Classical Heisenberg spins on the Cairo pentagonal lattice, with J₁, J₂ and J₅

The infinite Cairo pentagonal lattice has sites (0,0), (4,4) of type A and (1,−3), (−3,−1), (3,1), (−1,3) of type B, repeated with periods (8,0) and (0,8), with metric R² = x² + y². Each site has a classical unit vector S in three dimensions, and H = Σ J Sᵢ·Sⱼ, counting each pair once, with couplings labelled by symmetry class.

class | R² | example | pairs per site
1 | 8 | (5,−1) to (3,1), B–B | 1/3
2 | 10 | (0,0) to (3,1), A–B | 4/3
5 | 32 | (0,0) to (4,4), A–A | 2/3

Bound the ground-state energy per site, E₀, for (J₁, J₂, J₅) = (3, 1, 1), (8, 3, 3), (−10, 2, 3) and (3, 2, 1).

Decimal bounds are rounded outwards (lower ones down, upper ones up). Gaps come from the printed bounds.

The Luttinger–Tisza method relaxes |S| = 1 on every site to ⟨|S|²⟩ = 1 on average. The energy is then a quadratic form in Fourier modes, so E₀ ≥ min λ(k), where λ is the lowest eigenvalue of Λ = ½ Σ J e^(ik·r), summed over the separations r from one sublattice to another. Here k·r = ux + vy, and the sublattices are those of (0,0), (4,4), (3,1), (1,−3), (−1,3) and (−3,−1). The nonzero upper entries are
Λ₁₂ = 2J₅ cos 4u cos 4v
Λ₁₃ = (1/2)J₂ e^(i(3u+v))
Λ₁₄ = (1/2)J₂ e^(i(u−3v))
Λ₁₅ = (1/2)J₂ e^(i(−u+3v))
Λ₁₆ = (1/2)J₂ e^(i(−3u−v))
Λ₂₃ = (1/2)J₂ e^(i(−u−3v))
Λ₂₄ = (1/2)J₂ e^(i(−3u+v))
Λ₂₅ = (1/2)J₂ e^(i(3u−v))
Λ₂₆ = (1/2)J₂ e^(i(u+3v))
Λ₃₆ = (1/2)J₁ e^(i(2u−2v))
Λ₄₅ = (1/2)J₁ e^(i(−2u−2v))

Symmetric points of the zone, with some exact eigenvalues, are:
k₁ = (0°, 0°): −2J₅, −J₁/2 (×2), J₁/2, and two more
k₂ = (22.5°, 0°)
k₃ = (22.5°, 22.5°): J₁/2 (×2), and four more

For (3, 1, 1), in terms of each class's mean C = ⟨Sᵢ·Sⱼ⟩, the energy per site is E = C₁ + (4/3)C₂ + (2/3)C₅ ≥ −3. A squared sum of the spins a, b, c, … of a cluster is never negative, and averaging it over the cluster's symmetry images constrains these means. Brackets give the classes of its pairs. Elaborate squares can do better than simple ones, but are listed only where they match the best bound from λ.
On the triangle a (0,0), b (3,1), c (4,4) [ab, bc in class 2; ac in 5], L₁ = ⟨|a + b + c|²⟩ = 3 + 4C₂ + 2C₅ ≥ 0. So E + 2 = (1/3)L₁ + (1 + C₁) ≥ 0.
In floating point, λ = −2, −1.8028, −2 at the symmetric points. The least found is −2, at k₁ and k₃.
Coplanar spins at azimuth k·r + φ on the site at r (one φ for each sublattice), with k = (33.4°, 0°), φ = (0°, 0°, 126.1°, −126.1°, 126.1°, −126.1°), all at polar angle 90° (as whenever none is given), have C = (−0.9956, −0.3690, −0.6896) and E ≤ −1.9473. Noncoplanar spins with k = (22.5°, 22.5°), φ = (180°, 90°, −45°, 0°, −90°, 135°) and polar angles (45°, 135°, 90°, 90°, 90°, 90°) have C = (−1, −1/2, −1/2) and E = −2. So E₀ = −2. Relative to the size of the upper bound, the gaps were 50% (bonds) and 0 (squares).

For (8, 3, 3), E = (8/3)C₁ + 4C₂ + 2C₅ ≥ −26/3. Better, E + 17/3 = L₁ + (8/3)(1 + C₁) ≥ 0.
Here λ = −6, −5, −5.6056 at the symmetric points. The least found is −6, at k₁. That is weaker than the bound so far. The eigenvector at (0°, 0°) would need |S|² = (3, 3, 0, 0, 0, 0) on the sublattices.
Lyons and Kaplan fix ⟨|S|²⟩ on each type of site, so a shift of Λ’s diagonal that sums to zero costs unit spins nothing. Adding 1/3 on A and −1/6 on B lifts the least λ to −17/3, at k₁ and k₃.
Coplanar spins with k = (11.6°, 0°), φ = (0°, 180°, 98.7°, 81.3°, −81.3°, −98.7°) have C = (−0.99488, −0.36947, −0.68962) and E ≤ −5.5101. Noncoplanar spins with k = (22.5°, 22.5°), φ = (0°, −90°, 135°, 180°, 90°, −45°) and polar angles (45°, 135°, 90°, 90°, 90°, 90°) have C = (−1, −1/2, −1/2) and E = −17/3. So E₀ = −17/3. The gaps were 53% (bonds) and 0 (squares).

For (−10, 2, 3), E = −(10/3)C₁ + (8/3)C₂ + 2C₅ ≥ −8. Better, E + 6 = (2/3)L₁ + (10/3)(1 − C₁) + (2/3)(1 + C₅) ≥ 0.
Here λ = −6, −5.3852, −5 at the symmetric points. The least found is −6, at k₁. The eigenvector at (0°, 0°) would need |S|² = (3, 3, 0, 0, 0, 0) on the sublattices.
Adding 2/9 on A and −1/9 on B lifts the least λ to −52/9, at k₁. A grid of N steps along each reciprocal period misses at most B(2π/N)²/8, where B sums bounds on Λ's second derivatives in those phases. With B = 29/8, the grid N = 8192 (refined only where needed, in interval arithmetic) has the least λ = −52/9, and so proves E₀ ≥ −5.7778, in 0.1 s.
Coplanar spins with k = (0°, 0°), φ = (0°, 141.1°, −109.5°, −109.5°, −109.5°, −109.5°) have C = (1, −0.3330, −0.7782) and E ≤ −5.7777. So −5.7778 ≤ E₀ ≤ −5.7777. The gaps were 38% (bonds), 3.8% (squares) and 0.0017% (Lyons–Kaplan, all from the grid and rounding).

For (3, 2, 1), E = C₁ + (8/3)C₂ + (2/3)C₅ ≥ −13/3.
On the sites of L₁, ⟨|a + 2b + c|²⟩ = 6 + 8C₂ + 2C₅, so L₂ = 3 + 4C₂ + C₅ ≥ 0. So E + 3 = (2/3)L₂ + (1 + C₁) ≥ 0.
Here λ = −2, −5/2, −2.8860 at the symmetric points. The least found is −2.8860, at k₃. With B = 13/8, the grids N = 8, 64, 8192 each have the least λ = −2.8860, and so prove E₀ ≥ −3.02, −2.8880, −2.8861.
Adding −3/50 on A and 3/100 on B lifts the least λ to −2.8856, at k₃. With B = 13/8, the grid N = 8192 has the least λ = −2.8856, and so proves E₀ ≥ −2.8857.
Coplanar spins with k = (22.5°, 22.5°), φ = (0°, 90°, 45°, −90°, 180°, −135°) have C = (−1, −0.7071, 0) and E ≤ −2.8856. So −2.8857 ≤ E₀ ≤ −2.8856. The gaps were 50% (bonds), 4.0% (squares), 0.017% (Luttinger–Tisza) and 0.0035% (Lyons–Kaplan, all from the grid and rounding).